Spin conditions in density-matrix bounds: the 2-chloroallyl radical (C₃H₄Cl) with C2–Cl at 3 Å, (7e, 6o)

The model geometry is planar C2v, with these bond lengths in Å: C1–C2, C2–C3 1.39; C2–Cl 1.75; C1–H1, C3–H3 1.09; C1–H2, C3–H4 1.09. Angles: C3–C2–C1 125°, H1–C1–C2 120°, H2–C1–C2 122°. Dihedral: C3–C2–C1–H1 0°. From there C2–Cl is set to 3 Å, the pieces moving rigidly. H is the Coulomb Hamiltonian of 7 electrons in the 6 natural orbitals of a ²A₂ CASSCF/6-31G solution, with 16 inner orbitals (9 a₁, 1 b₁, 6 b₂) kept full. This finite model is defined by its integrals in double precision, and its lower bounds say nothing about the continuum.

Orbitals (C2v labels; main atomic weights):
1 (b₁): Cl 3pπ
2 (b₁): π(C–C); C1/C3 2p 50%, C2 2p 50%
3 (a₁): σ(C2–Cl); Cl 3p 59%, C2 2p 31%
4 (a₂): nonbonding π; C1/C3 2p 99%
5 (a₁): σ*(C2–Cl); C2 2p 43%, Cl 3p 41%
6 (b₁): π*(C–C); C2 2p 50%, C1/C3 2p 50%

The determinant Φ with occupations |222100⟩ and unpaired spins up lies at −575.1198 hartree. E is H's lowest doublet eigenvalue, in millihartree (mEh) from there, and −E will be called the correlation energy. How much does each way of imposing the spin tighten the lower bound, and can the bounds order the doublet and the quartet of this H?

Energy bounds are rounded outwards (lower ones down, upper ones up). The gaps and percentages that follow come from the printed numbers.

⟨H⟩ is linear in the one- and two-electron density matrices (the moments), so its minimum under conditions that every state obeys is a lower bound, here certified in interval arithmetic. The minimizing moments are called the optimum. With annihilators a, occupations n = a†a and their total N, ⟨B†B⟩ ≥ 0 for any linear combination B of monomials aa (D), a†a† (Q) or a†a (G). For aaa (T1) or a†aa (T2), the three-electron terms cancel in ⟨B†B + BB†⟩ ≥ 0. T2′ is ⟨B†B + CC†⟩ ≥ 0, where C is of type a†aa and B adds single annihilators to it.

Full CI (49 ²A₂ functions) gives a state Ψ with the leading weights |222100⟩ 0.704, |220120⟩ 0.186, |212101⟩ 0.048, |202102⟩ 0.017, |221110⟩ 0.016, |210121⟩ 0.013 and occupations 2.000, 1.882, 1.565, 1.000, 0.436, 0.118. Ψ proves E ≤ −141.748 and is numerically exact, so a lower bound's gap to that is its own slack. The lowest quartet (⁴A₂, led by |221110⟩ 0.904, |211111⟩ 0.066) is at most −109.595 and the lowest sextet (⁶A₂, led by |211111⟩ 1.00) is at most 90.9.

With only ⟨X(N − 7)⟩ = 0, for X = 1 or a†a, every spin is admitted. ⟨X(S_z − 1/2)⟩ = 0 admits every S ≥ 1/2. ⟨S²⟩ = 3/4 can also be put on spin-averaged moments. One can also fix ⟨S²⟩ together with any S_z of the doublet. In the top component, S_z = 1/2, which is Ψ's and has 4 ↑ and 3 ↓ electrons, ⟨S₋S₊⟩ = 3/4 − 1/2×3/2 = 0, so ⟨XS₊⟩ = 0 as well.

Lower bounds on E, with gaps over the correlation energy:
imposed | moments | DQG | DQG+T1 | DQG+T1+T2′ | seconds | ⟨S²⟩ at DQG
no spin | 135 | −154.85 (9.2%) | −145.31 (2.5%) | −142.143 (0.28%) | 0.06/0.1/0.4 | 0.45
S², averaged | 135 | −154.47 (9.0%) | −145.06 (2.3%) | −142.142 (0.28%) | 0.06/0.1/0.4 | 0.75
S_z = 1/2 alone | 314 | −147.63 (4.1%) | −143.714 (1.4%) | −141.877 (0.091%) | 0.1/0.3/1.3 | 0.81
S², S_z = 1/2, S₊ | 314 | −147.23 (3.9%) | −143.584 (1.3%) | −141.868 (0.085%) | 0.1/0.3/1.4 | 0.75

The top component closes 57% of the averaged DQG gap. In a true doublet, the projection theorem gives that component's n↑, n↓ = n/2 ± 2/3 ⟨s·S⟩ for an orbital with occupation n and spin s. At the DQG optima (uncertified):
orbital | n↑, n↓ in Ψ | top component | averaged n | averaged ⟨s·S⟩ | implied n↑, n↓
1 | 1.000, 1.000 | 0.998, 0.973 | 1.984 | 0.015 | 1.002, 0.982
2 | 0.962, 0.920 | 0.953, 0.915 | 1.869 | −0.033 | 0.913, 0.957
3 | 0.788, 0.777 | 0.808, 0.763 | 1.595 | 0.053 | 0.833, 0.762
4 | 0.948, 0.052 | 0.890, 0.096 | 0.972 | 0.687 | 0.944, 0.028
5 | 0.223, 0.213 | 0.274, 0.208 | 0.467 | 0.088 | 0.292, 0.175
6 | 0.080, 0.038 | 0.078, 0.044 | 0.113 | −0.061 | 0.016, 0.097
No doublet has n₁↑ = 1.002.

With S_z = 1/2 alone, the DQG optimum breaks ⟨XS₊⟩ = 0 for X = a†₄↓a₄↑.
term of XS₊ | Ψ | that optimum
a†₁↑a†₄↓a₄↑a₁↓ | 0.000 | 0.003
a†₂↑a†₄↓a₄↑a₂↓ | −0.020 | −0.025
a†₃↑a†₄↓a₄↑a₃↓ | −0.005 | 0.001
n₄↓ − n₄↑n₄↓ | 0.052 | 0.091
a†₄↓a†₅↑a₅↓a₄↑ | −0.006 | 0.004
a†₄↓a†₆↑a₆↓a₄↑ | −0.020 | −0.026
sum | 0.001 (0 before rounding) | 0.048

Even in the top component, the DQG optimum violates T1, for example on orbitals 3 [σ(C2–Cl)] and 4 [nonbonding π]. For B = a₄↓a₄↑a₃↑ (braces are anticommutators), {B†, B} = n₃↑n₄↑n₄↓ + (1−n₃↑)(1−n₄↑)(1−n₄↓) = 1 − n₃↑ − n₄↑ − n₄↓ + n₃↑n₄↑ + n₃↑n₄↓ + n₄↑n₄↓ has the rounded mean 0.000 in Ψ, but −0.017 in that optimum. Alone, this inequality gives E ≥ −147.08, closing 2.7% of the gap.

There too, the DQG optimum violates T2, for example on orbitals 4 [nonbonding π] and 5 [σ*(C2–Cl)]. For B = a†₅↓a₄↓a₄↑, {B†, B} = n₄↑n₄↓(1−n₅↓) + (1−n₄↑)(1−n₄↓)n₅↓ = n₅↓ + n₄↑n₄↓ − n₄↑n₅↓ − n₄↓n₅↓ has the rounded mean 0.000 in Ψ, but −0.026 in that optimum. Alone, this inequality gives E ≥ −146.98, closing 4.6% of the gap.

With averaged moments, the DQG optimum violates T1, for example on orbitals 2 [π(C–C)], 4 [nonbonding π] and 6 [π*(C–C)]. For B = a₆↑a₄↑a₂↑, {B†, B} = n₂↑n₄↑n₆↑ + (1−n₂↑)(1−n₄↑)(1−n₆↑) = 1 − n₂↑ − n₄↑ − n₆↑ + n₂↑n₄↑ + n₂↑n₆↑ + n₄↑n₆↑ has the mean 0.003 in the averaged Ψ, but −0.031 in that optimum.

The quartet is bounded with averaged moments and ⟨S²⟩ = 15/4. With the top component's bounds and the two trial energies, that encloses its height above the doublet.
conditions | quartet ≥ | at least | at most
DQG | −120.12 | −120.12 − (−141.748) = 21.628 | −109.595 − (−147.23) = 37.635
DQG+T1 | −113.54 | −113.54 − (−141.748) = 28.208 | −109.595 − (−143.584) = 33.989
DQG+T1+T2′ | −110.517 | −110.517 − (−141.748) = 31.231 | −109.595 − (−141.868) = 32.273
DQG proves that the doublet is the lower of the two in these orbitals, and the last rung pins the splitting to a width of 1.042, or 3.2% of the trial energies' difference.